Thermal magnetization of the spin-½ transverse-field Ising antiferromagnet on the prismatic pentagonal lattice at T = 6

The infinite prismatic pentagonal lattice has sites A, B and C in each cell (x,y). The bonds are A–B, A–B(−1,0), A–C(0,−1), B–C, C–C(1,0) and their translates, where a bare letter means cell 0. Each site has Pauli matrices X, Y, Z, and H is the sum of XᵢXⱼ over bonds and −3 Zᵢ over sites. Bound ⟨Z₁⟩, where spin 1 is on A, in any equilibrium state at temperature T = 6 that has all of H's symmetries.

Bounds are rounded outwards (lower ones down, upper ones up), unless marked "about". Gaps come from the printed numbers.

In equilibrium no local operator a can lower the free energy, which gives the energy–entropy balance ⟨a†[H,a]⟩/T ≥ ⟨a†a⟩ ln(⟨a†a⟩/⟨aa†⟩). The right side is convex, and so at least its tangent (1 + t)⟨a†a⟩ − c⟨aa†⟩ whenever c ≥ eᵗ.

Number the nearby sites 2 = B, 3 = B(−1,0), 4 = C(0,−1), 5 = A(1,0), 6 = C. Then [H, X₁] = −6iY₁ and [H, Z₁] = −2iY₁X₂ − 2iY₁X₃ − 2iY₁X₄, and so on. Symmetry, with complex conjugation, reduces the averages needed below to m₁ = ⟨Z₁⟩, m₂ = ⟨X₁X₂⟩ and m₃ = ⟨X₁X₄⟩. Each inequality is scaled to whole numbers.

For a lower bound:
a = X₂ + iY₂ has ⟨a†a⟩ = 2 − 2m₁, ⟨aa†⟩ = 2 + 2m₁ and ⟨a†[H,a]⟩ = −12 + 12m₁ − 4m₂ − 2m₃, and with t = −1/4, c = 11/14 gives −81 + 213m₁ − 28m₂ − 14m₃ ≥ 0.
As no m exceeds 1 in size, m₁ ≥ 13/71, about 0.183.

For an upper bound:
a = X₂ − iY₂ has ⟨a†a⟩ = 2 + 2m₁, ⟨aa†⟩ = 2 − 2m₁ and ⟨a†[H,a]⟩ = 12 + 12m₁ − 4m₂ − 2m₃, and with t = 3/2, c = 9/2 gives 18 − 36m₁ − 2m₂ − m₃ ≥ 0.
As no m exceeds 1 in size, m₁ ≤ 7/12, about 0.583.

Imposing this for every a on k connected sites, at 12 equally spaced t up to ±1.375, with stationarity and positive density matrices on k + 1 sites, is a semidefinite program. Gaps are relative to the last interval's midpoint, 0.446.
k | shapes of k sites | unknown averages | m₁ ≥ | m₁ ≤ | gap | time
1 | 2 | 11 | 0.265 | 0.554 | 65% | 0.1 s
2 | 3 | 55 | 0.396 | 0.479 | 19% | 0.4 s
3 | 5 | 405 | 0.418 | 0.473 | 12% | 8 s

At k = 3, the range is [−0.969, 0.968] without the balance inequalities, [0.417, 0.932] with only the negative t, [0.299, 0.473] with only the positive t, and [0.411, 0.473] with four t up to ±1.125. Leaving out stationarity gives [0.404, 0.476]. At other temperatures, with the t spaced to suit, it is [0.122, 0.126] at T = 24, [0.235, 0.250] at T = 12, [0.624, 0.762] at T = 3 and [0.786, 0.945] at T = 3/2.